A one-dimensional mixture of three Bose gases and one Fermi gas with contact repulsion

Spinless particles fill an infinite line, with ħ = 1, total density 1 and pair potentials λc δ(x − x′). We bound the ground-state energy per particle, E, at λ = 0.02, 0.1, 1 and 10.

Species | Density | Mass | c with A | c with B | c with C | c with D
A (boson) | 0.1 | 1 | 6 | 3 | 3 | 3
B (boson) | 0.2 | 2 | 3 | 5 | 1 | 4
C (boson) | 0.2 | 0.5 | 3 | 1 | 3 | 2
D (fermion) | 0.5 | 2 | 3 | 4 | 2 | –

Bounds on E and e(γ) are rounded outwards (lower ones down, upper ones up). Gaps come from the printed numbers.

A Lieb–Liniger gas of density n, inverse mass μ and coupling g has the energy density μn³e(γ)/2, with γ = g/(μn). Here e rises from γ at weak coupling to π²/3, and is enclosed from its integral equation, at the unrounded γ. The lowest state of any symmetry is bosonic, so this is a lower bound for any set of species that share μ and g. Split H into such pieces, where the μ's of those that hold a species add to at most its 1/mass, and the g's of those that hold a pair to at most its λc. The pieces' energies add to a lower bound. Like fermions never meet, so their coupling counts as ∞.

λ | Piece | n | μ | g | γ | e(γ) ≥ | Energy
0.02 | ABCD | 1 | 0.0086 | 0.02 | 2.33 | 1.158 | 0.00498
0.02 | ABD | 0.8 | 0.0058 | 0.02 | 4.31 | 1.646 | 0.00244
0.02 | ACD | 0.8 | 0.0058 | 0.02 | 4.31 | 1.646 | 0.00244
0.02 | AB | 0.3 | 0.42 | 0.02 | 0.159 | 0.1335 | 0.00076
0.02 | AC | 0.3 | 0.45 | 0.02 | 0.148 | 0.1253 | 0.00076
0.02 | BD | 0.7 | 0.0088 | 0.04 | 6.49 | 1.982 | 0.00299
0.02 | A | 0.1 | 0.1098 | 0.02 | 1.82 | 0.9865 | 0.00005
0.02 | D | 0.5 | 0.471 | ∞ | ∞ | 3.289 | 0.09682
So E ≥ 0.1112.
0.1 | ABCD | 1 | 0.043 | 0.1 | 2.33 | 1.158 | 0.0249
0.1 | ABD | 0.8 | 0.029 | 0.1 | 4.31 | 1.646 | 0.0122
0.1 | ACD | 0.8 | 0.029 | 0.1 | 4.31 | 1.646 | 0.0122
0.1 | AB | 0.3 | 0.38 | 0.1 | 0.877 | 0.5775 | 0.0030
0.1 | AC | 0.3 | 0.48 | 0.1 | 0.694 | 0.4796 | 0.0031
0.1 | BD | 0.7 | 0.044 | 0.2 | 6.49 | 1.982 | 0.0150
0.1 | A | 0.1 | 0.039 | 0.1 | 25.6 | 2.833 | 0.0001
0.1 | D | 0.5 | 0.355 | ∞ | ∞ | 3.289 | 0.0730
So E ≥ 0.143.
1 | ABCD | 1 | 0.22 | 1 | 4.55 | 1.689 | 0.1858
1 | ABD | 0.8 | 0.19 | 1.73 | 11.4 | 2.399 | 0.1167
1 | ACD | 0.8 | 0.032 | 0.269 | 10.5 | 2.345 | 0.0192
1 | AB | 0.3 | 0.032 | 0.269 | 28.0 | 2.868 | 0.0012
1 | AC | 0.3 | 0.526 | 1 | 6.34 | 1.962 | 0.0139
1 | BD | 0.7 | 0.058 | 1.27 | 31.3 | 2.907 | 0.0289
1 | C | 0.2 | 1.222 | 0.731 | 2.99 | 1.349 | 0.0066
So E ≥ 0.372. Unused coupling: AA 1.732, AB 0.001, AC 0.731, AD 0.001, BB 0.731, CD 0.731.
10 | ABCD | 1 | 0.5 | 10 | 20.0 | 2.724 | 0.681
10 | AC | 0.3 | 0.5 | 11 | 73.3 | 3.117 | 0.021
10 | C | 0.2 | 1 | 9 | 45.0 | 3.016 | 0.012
So E ≥ 0.71. Unused coupling: AA 39, AB 20, AC 9, AD 20, BB 40, BD 30, CD 10.

From above, a group of species shares one Lieb–Liniger wavefunction, with μ averaged over its particles and g over its pairs. Groups that overlap are independent, and add the mean field λc n n′ for each two of their species. Separate domains divide the line; n is then the density inside one, and its energy is weighted by its share.

λ | Group | Domain (share) | n | μ | g | γ | e(γ) ≤ | Energy
0.02 | AC | 1 (1) | 0.3 | 5/3 | 1/15 | 0.133 | 0.1139 | 0.00256
0.02 | B | 1 (1) | 0.2 | 0.5 | 0.1 | 1.00 | 0.6393 | 0.00128
0.02 | D | 1 (1) | 0.5 | 0.5 | ∞ | ∞ | 3.290 | 0.10281
Mean field adds 0.01700, so E ≤ 0.1237.
0.1 | AB | 1 (1) | 0.3 | 2/3 | 19/45 | 2.11 | 1.089 | 0.0098
0.1 | C | 1 (1) | 0.2 | 2 | 0.3 | 0.750 | 0.5103 | 0.0041
0.1 | D | 1 (1) | 0.5 | 0.5 | ∞ | ∞ | 3.290 | 0.1028
Mean field adds 0.0850, so E ≤ 0.202.
1 | A | 1 (0.11) | 10/11 | 1 | 6 | 6.60 | 1.996 | 0.0825
1 | B | 2 (0.32) | 0.625 | 0.5 | 5 | 16.0 | 2.609 | 0.0510
1 | C | 2 (0.32) | 0.625 | 2 | 3 | 2.40 | 1.182 | 0.0923
1 | D | 3 (0.57) | 50/57 | 0.5 | ∞ | ∞ | 3.290 | 0.3164
Mean field adds 0.1250, so E ≤ 0.668.
10 | A | 1 (0.11) | 10/11 | 1 | 60 | 66.0 | 3.100 | 0.128
10 | B | 2 (0.18) | 10/9 | 0.5 | 50 | 90.0 | 3.149 | 0.194
10 | C | 3 (0.26) | 10/13 | 2 | 30 | 19.5 | 2.712 | 0.321
10 | D | 4 (0.45) | 10/9 | 0.5 | ∞ | ∞ | 3.290 | 0.508
So E ≤ 1.16.

Method | λ = 0.02 | λ = 0.1 | λ = 1 | λ = 10
E ≥, pieces of one species (0.1 s per λ) | 0.1054 | 0.111 | 0.127 | 0.13
E ≥, pieces of up to two species (0.1 s) | 0.1086 | 0.129 | 0.252 | 0.34
E ≥, pieces of up to three species (0.2 s) | 0.1108 | 0.141 | 0.349 | 0.55
E ≥, pieces of up to four species (0.2 s) | 0.1112 | 0.143 | 0.372 | 0.71
E ≤, all independent | 0.1237 | 0.203 | 1.038 | 9.24
E ≤, one group | 1.3982 | 1.399 | 1.399 | 1.40
E ≤, all apart | 0.2076 | 0.349 | 0.784 | 1.16
E ≤, best grouping | 0.1237 | 0.202 | 0.668 | 1.16
best gap/upper bound | 10% | 29% | 44% | 39%